A spin-1 Coulomb problem with Rashba coupling, in a Zeeman field

In effective atomic units, H = ½p² + 1.5(S_xp_y − S_yp_x) − 0.1S_z − 1/r, with spin-1 matrices S. Enclose E, the lowest level with J_z = L_z + S_z = 1, in the 2D continuum.

Bounds, including intermediate ones, are rounded outwards (lower ones down, upper ones up), and each ε up to which W ≥ 0 is proved is rounded down. Gaps and percentages come from the printed numbers.

Without the attraction, H₀ has the lowest band ½p² − √((1.5p_y)² + (1.5p_x)² + 0.1²). At its minimum the spin makes an angle with the field whose cosine is 2/45, and the energy is E₀ = −1.5²/2 − 0.1²/4.5 ≈ −1.12722.

Absorbing the coupling into a matrix gauge field costs at most (2.25 + 2.25)/2, so the diamagnetic inequality gives E ≥ −2 − 2.25 − 0.1 = −4.35. Giving 0.285p² to the attraction puts its lowest level in this sector, n = 1/2, at −2/0.57. Then the band of H₀ − 0.285p² starts at −1.5²/0.86 − 0.43·0.1²/4.5 ≥ −2.618. Together, E ≥ −6.127. From above, the trial function e^(−λr) with n, m, spin = 1/2, 0, +1 has ⟨H⟩ = 0.5λ² − 2λ − 0.1, and λ = 2 gives E ≤ −2.1.

To prove E ≥ ε, show that H − ε has no negative eigenvalue. For a share t of the kinetic energy, write H − ε = [t(p² + λ²)/2 − 1/r] + W. The bracket is diagonal in the Sturmians, which are Coulomb functions with the common exponent λ and ⟨1/r⟩ = 1. Its entries are tλn − 1, with n = radial nodes + |m| + ½, so only the first few are negative. If W ≥ 0, then W ≥ WP(PWP)⁻¹PW for any projector P (Aronszajn), and with P on a few Sturmians that leaves a finite matrix. For one function φ, with w = ⟨s, Wφ⟩ on each Sturmian s, the determinant changes sign, so that one negative eigenvalue is lifted, if ⟨φ, Wφ⟩ + Σw²/(tλn − 1) < 0. Sturmians left out of a table have w = 0.

Take t = 0.49, λ = 2.5 and ε = −3.77. Then the band of H₀ − 0.245p² starts at −1.5²/1.02 − 0.51·0.1²/4.5 ≥ −2.20702. That is at least ε + tλ²/2 = −2.23875, so W ≥ 0. For the single Sturmian φ with n, m, spin = 1/2, 0, +1,
  Wφ = [0.6375/r + 0.645 + 1.5(S_xp_y − S_yp_x) − 0.1S_z]φ.
The table has each operator's element between s and φ at λ = 1. By scaling, w is their sum with the weights 0.645/2.5 = 0.258, 1.5 and −0.1/2.5 = −0.04, plus 0.6375 for s = φ.
s (n, m, spin) | overlap | S_xp_y − S_yp_x | S_z | w | tλn − 1 | w²/(tλn − 1)
1/2, 0, +1 | 1/2 | 0 | 1/2 | 0.7465 | −0.3875 | −1.438
3/2, 0, +1 | −1/2 | 0 | −1/2 | −0.1090 | 0.8375 | 0.01419
3/2, 1, 0 | 0 | 1/2 | 0 | 0.7500 | 0.8375 | 0.6716
The last column and ⟨φ, Wφ⟩ = 0.7465 add up to −0.0057 < 0. That lifts the bracket's only negative entry, so E ≥ −3.77.

A mixture φ = Σ c·s does better, at t = 0.42, λ = 2.5 and ε = −3.36. Then the band of H₀ − 0.21p² starts at −1.5²/1.16 − 0.58·0.1²/4.5 ≥ −1.94095. That covers ε + tλ²/2 = −2.0475. With ⟨X⟩ for ⟨s, Xφ⟩ at λ = 2.5,
  w = ⟨s, Wφ⟩ = 1.45·n·c + 0.235⟨1⟩ + 1.5⟨S_xp_y − S_yp_x⟩ − 0.1⟨S_z⟩.
s (n, m, spin) | c | ⟨1⟩ | ⟨S_xp_y − S_yp_x⟩ | ⟨S_z⟩ | w | tλn − 1 | w²/(tλn − 1)
1/2, 0, +1 | 20 | 4.000 | −3.500 | 4.000 | 9.790 | −0.475 | −201.8
3/2, 0, +1 | 0 | −3.600 | 0 | −3.600 | −0.4860 | 0.575 | 0.41
3/2, 1, 0 | −7 | −4.200 | 12.95 | 0 | 3.213 | 0.575 | 17.95
5/2, 0, +1 | −1 | −1.000 | 3.500 | −1.000 | 1.490 | 1.625 | 1.4
5/2, 1, 0 | 0 | 2.425 | 0 | 0 | 0.5699 | 1.625 | 0.20
5/2, 2, −1 | 2 | 2.000 | −8.573 | −2.000 | −4.940 | 1.625 | 15.02
7/2, 0, +1 | 0 | 0.6000 | 0 | 0.6000 | 0.08100 | 2.675 | 0.0025
7/2, 1, 0 | 0 | 0 | −2.225 | 0 | −3.338 | 2.675 | 4.165
7/2, 2, −1 | 0 | −0.8944 | 0 | 0.8944 | −0.2996 | 2.675 | 0.034
Here Σ cw = 161.9 and the last column sums to −162.6. Their total is negative, so E ≥ −3.36.

Now P takes all Sturmians with n ≤ N. The upper bound is Rayleigh–Ritz's in the same shells, with its own λ, and both are checked in interval arithmetic.
N | functions | λ | t | lower | upper | gap/binding | seconds, given λ
1/2 | 1 | 2.7 | 0.46 | −3.77 | −2.1 | 0.76 | 0.009
3/2 | 3 | 2.6 | 0.42 | −3.385 | −3.02 | 0.17 | 0.009
5/2 | 6 | 2.6 | 0.41 | −3.3213 | −3.294 | 0.012 | 0.009
9/2 | 12 | 2.6 | 0.41 | −3.31287 | −3.31244 | 2.0e-4 | 0.009
13/2 | 18 | 2.6 | 0.412 | −3.3127433 | −3.3127374 | 2.7e-6 | 0.01
19/2 | 27 | 2.6 | 0.41 | −3.3127416760 | −3.3127416663 | 4.4e-9 | 0.01
With E₀ = −2029/1800, the binding energy obeys 2.1855194440 ≤ E₀ − E ≤ 2.1855194538, and relative gaps use its lower end. The earlier lower bounds fall short of the best upper one by 47% (diamagnetic inequality), 129% (shared kinetic energy), 21% (one-function projection) and 2.2% (mixture).

Perturbation theory from −2 adds −0.1 at first order, and −1.125 (|m| = 1) at second order. Its total, −3.2250, is above the best upper bound by 4.0% of the binding energy.

At N = 9/2 and λ = 2.6, a small t leaves more Sturmians with tλn < 1, and a large t makes W ≥ 0 fail sooner:
t | 1/(tλ) | W ≥ 0 is proved up to ε = | lower
0.04 | 9.62 | −1.310 | none found
0.1 | 3.85 | −1.590 | −3.3191
0.2 | 1.92 | −2.085 | −3.3139
0.41 | 0.938 | −3.294 | −3.31287
0.7 | 0.549 | −6.117 | −6.12

The best Ritz function's moments (uncertified), with the first trial's in brackets, are ⟨1/r⟩ ≈ 3.95 (4.00), ⟨r⟩ ≈ 0.503 (0.500), ⟨S_xp_y − S_yp_x⟩ ≈ −1.70 (0) and ⟨S_z⟩ ≈ 0.638 (1.00). The weights of abs(m) = 0, 1 and 2 are 0.6890, 0.2605 and 0.0505.

Other levels, bounded the same way:
sector | level | lower | upper | level − E ≥ | ≤
J_z = 0 | 1 | −3.8312 | −3.8308 | −0.5185 | −0.5180
J_z = 2 | 1 | −1.7634 | −1.7633 | 1.5493 | 1.5495
J_z = −1 | 1 | −3.1894 | −3.1893 | 0.1233 | 0.1235

Varying the Zeeman field:
Zeeman field | E₀ | binding at least | at most
0 | −1.125 | 2.1249 | 2.1250
0.05 | −1013/900 | 2.1555 | 2.1556
0.1 | −2029/1800 | 2.1855 | 2.1856
0.2 | −2041/1800 | 2.2436 | 2.2437
0.4 | −2089/1800 | 2.3522 | 2.3523